Do the charges −1, −1.05 and 1 bind at masses 1, 0.9 and ∞?

In the 3D continuum (ħ = 1), three particles with masses 1, 0.9 and ∞ and charges −1, −1.05 and 1 have
H = p₁²/2 + 5p₂²/9 + 1.05/r₁₂ − 1/r₁₃ − 1.05/r₂₃.
E is the bottom of the spectrum, with particle 3 fixed.

Final and intermediate bounds are rounded outwards (lower ones down, upper ones up), with their coefficients rounded in the safe direction. Percentages come from the printed numbers.

1. The threshold. The atom 13 has reduced mass 1 and energy −1/2 and the atom 23 has reduced mass 0.9 and energy −0.496125, so binding means E < −1/2.

2. One exponential. Any state's mean energy bounds E from above. Put r₁₂ = x + y, r₁₃ = x + z, r₂₃ = y + z, with volume r₁₂r₁₃r₂₃ dx dy dz. For the weight exp(−αx − βy − γz), let Π = αβγ. In units of 1/Π³, the overlap (the integral of 1) is 2(α + β + γ)(αβ + αγ + βγ) − 4Π, and the integral of 1/r₁₂ is 2α²β² + (α + β + γ)Π. By parts, ψ = e^(−F) has ⟨p²⟩ = ⟨∇²F⟩/2. Between two exponentials with exponents a, b and a′, b′ at a particle, its p² gives (a + b)(a′ + b′) − (ab′ + a′b)(1 − cos θ), with θ the angle there, and the integral of 1 − cos θ₁ is 4α²(β + γ). Take ψ = exp(r₁₂ − 4r₁₃ − 7r₂₃/2).
ψ² has (α, β, γ) = (6, 5, 15), Π = 450 and overlap 2·26·195 − 4·450 = 8340. 1/r₁₂ gives 2·30² + 11700 = 13500, 1/r₁₃ gives 2·90² + 11700 = 27900 and 1/r₂₃ gives 2·75² + 11700 = 22950.
Then p₁² gives −13500 + 4·27900 = 98100 and p₂² gives −13500 + (7/2)·22950 = 66825. The kinetic energy is (1/2)·98100 + (5/9)·66825 = 86175 and the net attraction is −1.05·13500 + 27900 + 1.05·22950 = 75645/2.
Multiplying the exponents by λ gives ⟨H⟩ ≤ 10.3328λ² − 4.53507λ. At λ ≈ 0.2195, E ≤ −4.53507²/(4·10.3328) ≤ −0.49761. That is 0.48% above −1/2.

3. Two exponentials. Take ψ = φ + 0.8χ, with φ = exp(r₁₂ − 7r₁₃ − 3r₂₃) and χ = exp(r₁₂ − 3r₁₃ − 7r₂₃).
φ² has (α, β, γ) = (12, 4, 20), Π = 960 and overlap 2·36·368 − 4·960 = 22656. 1/r₁₂ gives 2·48² + 34560 = 39168, 1/r₁₃ gives 2·240² + 34560 = 149760 and 1/r₂₃ gives 2·80² + 34560 = 47360.
Then p₁² gives −39168 + 7·149760 = 1009152 and p₂² gives −39168 + 3·47360 = 102912. The kinetic energy is (1/2)·1009152 + (5/9)·102912 = 1685248/3 and the net attraction is −1.05·39168 + 149760 + 1.05·47360 = 158361.6.
φχ has (α, β, γ) = (8, 8, 20), Π = 1280 and overlap 2·36·384 − 4·1280 = 22528. 1/r₁₂ gives 2·64² + 46080 = 54272, 1/r₁₃ gives 2·160² + 46080 = 97280 and 1/r₂₃ gives 2·160² + 46080 = 97280. The three 1 − cos θ give 7168, 7168 and 25600.
Then p₁² gives 12·22528 + 10·7168 = 342016 and p₂² gives 12·22528 + 10·7168 = 342016. The kinetic energy is (1/2)·342016 + (5/9)·342016 = 3249152/9 and the net attraction is −1.05·54272 + 97280 + 1.05·97280 = 142438.4.
χ² has (α, β, γ) = (4, 12, 20), Π = 960 and overlap 2·36·368 − 4·960 = 22656. 1/r₁₂ gives 2·48² + 34560 = 39168, 1/r₁₃ gives 2·80² + 34560 = 47360 and 1/r₂₃ gives 2·240² + 34560 = 149760.
Then p₁² gives −39168 + 3·47360 = 102912 and p₂² gives −39168 + 7·149760 = 1009152. The kinetic energy is (1/2)·102912 + (5/9)·1009152 = 612096 and the net attraction is −1.05·39168 + 47360 + 1.05·149760 = 163481.6.
Relative to φ², the other two have the weights 1.6·(3/4)³ = 0.675 and 0.64·1³ = 0.64. The sums are about 52362.24 for the norm, 1197177 for the kinetic energy and 359135.7 for the attraction.
Multiplying the exponents by λ gives ⟨H⟩ ≤ 22.8634λ² − 6.85867λ. At λ ≈ 0.1500, E ≤ −6.85867²/(4·22.8634) ≤ −0.51437.

4. Bazley's lower bound. Without 1.05/r₁₂ the ground state is exp(−r₁₃ − 0.945r₂₃), at −1/2 − 0.496125 = −0.996125, and the next level is 0.37209375 higher. The bare ground state has ⟨r₁₂⟩ = 3/2 + 3/1.89 − (3·1² + 7·0.945 + 3·0.945²)/(2·1.945³) ≤ 2.252, so by Cauchy–Schwarz 1.05/r₁₂ is at least 1.05/2.252 times its projector. That lifts this one state and leaves the next level where it is.
E ≥ −0.996125 + min(1.05/2.252, 0.37209375) ≥ −0.62404.

Result: −0.62404 ≤ E ≤ −0.51437. The system is bound by at least 0.51437 − 1/2 = 0.01437, or about 2.9% of the atom's binding energy, which step 2's state missed. A large basis gives −0.51870 (uncertified), so the proof finds about 77% of the binding.
Step 3's state has ⟨1/r₁₂⟩ ≤ 0.289, ⟨1/r₁₃⟩ ≈ 0.704 and ⟨1/r₂₃⟩ ≈ 0.598. So it stays below −1/2 while the coefficient of 1/r₁₂ is under 1.05 + 0.01437/0.289 ≥ 1.099.

Second case. Three particles with masses 1, 0.9 and ∞ and charges −1, −0.95 and 1.05 have
H = p₁²/2 + 5p₂²/9 + 0.95/r₁₂ − 1.05/r₁₃ − 0.9975/r₂₃.

1. The threshold. The atom 13 has reduced mass 1 and energy −0.55125 and the atom 23 has reduced mass 0.9 and energy −0.4477528125, so binding means E < −0.55125. Far away, particle 2 feels −0.0475/r, which guarantees some binding but not how much.

2. One exponential. Take ψ = exp(−11r₁₃/2 − r₂₃/2).
ψ² has (α, β, γ) = (11, 1, 12), Π = 132 and overlap 2·24·155 − 4·132 = 6912. 1/r₁₂ gives 2·11² + 3168 = 3410, 1/r₁₃ gives 2·132² + 3168 = 38016 and 1/r₂₃ gives 2·12² + 3168 = 3456.
Then p₁² gives (11/2)·38016 = 209088 and p₂² gives (1/2)·3456 = 1728. The kinetic energy is (1/2)·209088 + (5/9)·1728 = 105504 and the net attraction is −0.95·3410 + 1.05·38016 + 0.9975·3456 = 40124.66.
Multiplying the exponents by λ gives ⟨H⟩ ≤ 15.2639λ² − 5.80507λ. At λ ≈ 0.1902, E ≤ −5.80507²/(4·15.2639) ≤ −0.55193. That is 0.12% below −0.55125.

3. Two exponentials. Take ψ = φ + χ/2, with φ = exp(2r₁₂ − 5r₁₃ − 6r₂₃) and χ = exp(−6r₁₃ − r₂₃).
φ² has (α, β, γ) = (6, 8, 22), Π = 1056 and overlap 2·36·356 − 4·1056 = 21408. 1/r₁₂ gives 2·48² + 38016 = 42624, 1/r₁₃ gives 2·132² + 38016 = 72864 and 1/r₂₃ gives 2·176² + 38016 = 99968.
Then p₁² gives −2·42624 + 5·72864 = 279072 and p₂² gives −2·42624 + 6·99968 = 514560. The kinetic energy is (1/2)·279072 + (5/9)·514560 = 1276208/3 and the net attraction is −0.95·42624 + 1.05·72864 + 0.9975·99968 = 135732.48.
φχ has (α, β, γ) = (9, 5, 18), Π = 810 and overlap 2·32·297 − 4·810 = 15768. 1/r₁₂ gives 2·45² + 25920 = 29970, 1/r₁₃ gives 2·162² + 25920 = 78408 and 1/r₂₃ gives 2·90² + 25920 = 42120. The three 1 − cos θ give 7452, 2700 and 18144.
Then p₁² gives 18·15768 + 12·7452 = 373248 and p₂² gives 4·15768 + 2·2700 = 68472. The kinetic energy is (1/2)·373248 + (5/9)·68472 = 224664 and the net attraction is −0.95·29970 + 1.05·78408 + 0.9975·42120 = 95871.6.
χ² has (α, β, γ) = (12, 2, 14), Π = 336 and overlap 2·28·220 − 4·336 = 10976. 1/r₁₂ gives 2·24² + 9408 = 10560, 1/r₁₃ gives 2·168² + 9408 = 65856 and 1/r₂₃ gives 2·28² + 9408 = 10976.
Then p₁² gives 6·65856 = 395136 and p₂² gives 10976. The kinetic energy is (1/2)·395136 + (5/9)·10976 = 1832992/9 and the net attraction is −0.95·10560 + 1.05·65856 + 0.9975·10976 = 70065.36.
Relative to φ², the other two have the weights (176/135)³ ≈ 2.21583133 and (1/4)·(22/7)³ ≈ 7.76093294. The sums are about 141531.23 for the norm, 2503856.6 for the kinetic energy and 891940.34 for the attraction.
Multiplying the exponents by λ gives ⟨H⟩ ≤ 17.6912λ² − 6.30207λ. At λ ≈ 0.1781, E ≤ −6.30207²/(4·17.6912) ≤ −0.56124.

4. Bazley's lower bound. Without 0.95/r₁₂ the ground state is exp(−1.05r₁₃ − 0.89775r₂₃), at −0.55125 − 0.4477528125 = −0.9990028125, and the next level is 0.335814609375 higher. The bare ground state has ⟨r₁₂⟩ = 3/2.1 + 3/1.7955 − (3·1.05² + 7·1.05·0.89775 + 3·0.89775²)/(2·1.94775³) ≤ 2.266, so by Cauchy–Schwarz 0.95/r₁₂ is at least 0.95/2.266 times its projector.
E ≥ −0.9990028125 + min(0.95/2.266, 0.335814609375) ≥ −0.66319.

Result: −0.66319 ≤ E ≤ −0.56124. The system is bound by at least 0.56124 − 0.55125 = 0.00999, or about 1.8% of the atom's binding energy. A large basis gives −0.56421 (uncertified), so the proof finds about 77% of the binding.
Step 3's state has ⟨1/r₁₂⟩ ≤ 0.241, ⟨1/r₁₃⟩ ≈ 0.953 and ⟨1/r₂₃⟩ ≈ 0.350. So it stays below −0.55125 while the coefficient of 1/r₁₂ is under 0.95 + 0.00999/0.241 ≥ 0.991.